The spectral gap from a supersymmetric partner

(a) On the line let W = x³/4 − x² + 2x and H₋ = −d²/dx² + W² − W′. Its gap Δ is the slowest relaxation rate of the diffusion dX = −2W(X)dt + √2·dB. Bound Δ.
(b) As in (a), with W = 2x³ − x² + 2x.

Bounds are rounded outwards (lower ones down, upper ones up). Percentages come from the rounded numbers as printed.

(a) With Q = d/dx + W, H₋ = Q†Q annihilates the normalizable exp(−∫W). QQ† has the same spectrum without that zero, so Δ is the lowest level of H = QQ† = −d²/dx² + V, with V = W² + W′. Here V = x⁶/16 − x⁵/2 + 2x⁴ − 4x³ + 19x²/4 − 2x + 2.

As H = H₋ + 2W′ and
  2W′ − 4/3 = 3x²/2 − 4x + 8/3 = (3/2)(x − 4/3)² ≥ 0
the Bakry–Émery bound is Δ ≥ 4/3 > 1.333.

For real w(x), integrating ‖ψ′ + wψ‖² by parts gives H = A†A + U, with A = d/dx + w and U = V + w′ − w². As A†A ≥ 0, Δ ≥ inf U, and a number lies under U if the difference can be written with no negative term.

With w = ax, U = x⁶/16 − x⁵/2 + 2x⁴ − 4x³ + (19/4 − a²)x² − 2x + a + 2, and inf U is largest near a = 0.832. For w = 2x/3,
  w′ = 2/3 and w² = 4x²/9
  U = x⁶/16 − x⁵/2 + 2x⁴ − 4x³ + 155x²/36 − 2x + 8/3
  U − 3553/1536 = (x − 1/2)²[(x − 3/2)²[(1/16)(x − 2)² + 11/32] + x²/16 + 5/64] + 371x²/2304 ≥ 0
so Δ ≥ 3553/1536 > 2.313.

With w = bx + a, U = x⁶/16 − x⁵/2 + 2x⁴ − 4x³ + (19/4 − b²)x² − (2ab + 2)x − a² + b + 2, and inf U is largest near a = −0.540 and b = 1.17. For w = 9x/8 − 1/2,
  w′ = 9/8 and w² = 81x²/64 − 9x/8 + 1/4
  U = x⁶/16 − x⁵/2 + 2x⁴ − 4x³ + 223x²/64 − 7x/8 + 23/8
  U − 14/5 = (x − 1/6)²[(x − 2)²[(1/16)(x − 11/6)² + 22621/77568] + (39601/232704)(x − 790/597)²] + (1/256)(x − 5/3)² + 119/933120 ≥ 0
so Δ ≥ 14/5 = 2.8.

With w = kx² + bx + a, U = x⁶/16 − x⁵/2 + (2 − k²)x⁴ − (2bk + 4)x³ + (−2ak − b² + 19/4)x² + (−2ab + 2k − 2)x − a² + b + 2, and inf U is largest near a = −0.798, b = 1.63 and k = −0.316. For w = −5x²/16 + 13x/8 − 13/16,
  w′ = 13/8 − 5x/8 and w² = 25x⁴/256 − 65x³/64 + 403x²/128 − 169x/64 + 169/256
  U = x⁶/16 − x⁵/2 + 487x⁴/256 − 191x³/64 + 205x²/128 + x/64 + 759/256
  U − 47/16 = x²(x − 3/2)²[(1/16)(x − 5/2)² + 65/496] + (2401/7936)x²(x − 58/49)² + (1/256)(x + 2)² + 3/256 ≥ 0
so Δ ≥ 47/16 > 2.937.

No orthogonality is needed for an upper bound on the partner. Take ψ = φ = e^(−3(x − 2/3)²/4), so that ψ′/φ = 1 − 3x/2. Averaging over the normalized φ², x is Gaussian with mean 2/3 and variance 1/3, so ⟨x⟩ = 2/3, ⟨x²⟩ = 7/9, ⟨x³⟩ = 26/27, ⟨x⁴⟩ = 115/81, ⟨x⁵⟩ = 542/243 and ⟨x⁶⟩ = 2809/729. Then
  kinetic = ⟨9x²/4 − 3x + 1⟩ = 7/4 − 2 + 1 = 3/4
  potential = ⟨x⁶/16 − x⁵/2 + 2x⁴ − 4x³ + 19x²/4 − 2x + 2⟩ = 2809/11664 − 271/243 + 230/81 − 104/27 + 133/36 − 4/3 + 2 = 28861/11664
and Δ ≤ 3/4 + 28861/11664 = 37609/11664 < 3.225.

So 2.937 ≤ Δ ≤ 3.225, a gap of 9.0% of Δ itself. Numerically (uncertified) Δ ≈ 3.1847. On the same scale the lower bounds 1.333, 2.313, 2.800 and 2.937 miss it by 58%, 27%, 12% and 7.8%, and the upper by 1.3%.

(b) Here V = 4x⁶ − 4x⁵ + 9x⁴ − 4x³ + 10x² − 2x + 2.

As H = H₋ + 2W′ and
  2W′ − 11/3 = 12x² − 4x + 1/3 = 12(x − 1/6)² ≥ 0
the Bakry–Émery bound is Δ ≥ 11/3 > 3.666.

With w = ax, U = 4x⁶ − 4x⁵ + 9x⁴ − 4x³ + (10 − a²)x² − 2x + a + 2, and inf U is largest near a = 2.82. For w = 3x,
  w′ = 3 and w² = 9x²
  U = 4x⁶ − 4x⁵ + 9x⁴ − 4x³ + x² − 2x + 5
  U − 17/4 = 4x⁶ − 4x⁵ + 9x⁴ − 4x³ + x² − 2x + 3/4 = (x − 1/2)²[(4/3)(x + 3/2)² + 4x⁴ + 20x²/3] ≥ 0
so Δ ≥ 17/4 = 4.25.

With w = bx + a, U = 4x⁶ − 4x⁵ + 9x⁴ − 4x³ + (10 − b²)x² − (2ab + 2)x − a² + b + 2, and inf U is largest near a = −0.375 and b = 3.42. For w = 27x/8 − 3/8,
  w′ = 27/8 and w² = 729x²/64 − 81x/32 + 9/64
  U = 4x⁶ − 4x⁵ + 9x⁴ − 4x³ − 89x²/64 + 17x/32 + 335/64
  U − 1307/256 = 4x⁴(x − 1/2)² + (x + 1/4)²[8(x − 1/2)² + 1/16] + 3x²/64 ≥ 0
so Δ ≥ 1307/256 > 5.105.

Take ψ = φ = e^(−2(x − 1/8)²), so that ψ′/φ = 1/2 − 4x. Averaging over the normalized φ², x is Gaussian with mean 1/8 and variance 1/8, so ⟨x⟩ = 1/8, ⟨x²⟩ = 9/64, ⟨x³⟩ = 25/512, ⟨x⁴⟩ = 241/4096, ⟨x⁵⟩ = 1041/32768 and ⟨x⁶⟩ = 10681/262144. Then
  kinetic = ⟨16x² − 4x + 1/4⟩ = 9/4 − 1/2 + 1/4 = 2
  potential = ⟨4x⁶ − 4x⁵ + 9x⁴ − 4x³ + 10x² − 2x + 2⟩ = 10681/65536 − 1041/8192 + 2169/4096 − 25/128 + 45/32 − 1/4 + 2 = 231105/65536
and Δ ≤ 2 + 231105/65536 < 5.527.

So 5.105 ≤ Δ ≤ 5.527, a gap of 7.7% of Δ itself. Numerically (uncertified) Δ ≈ 5.4984. On the same scale the lower bounds 3.666, 4.250 and 5.105 miss it by 33%, 23% and 7.2%, and the upper by 0.52%.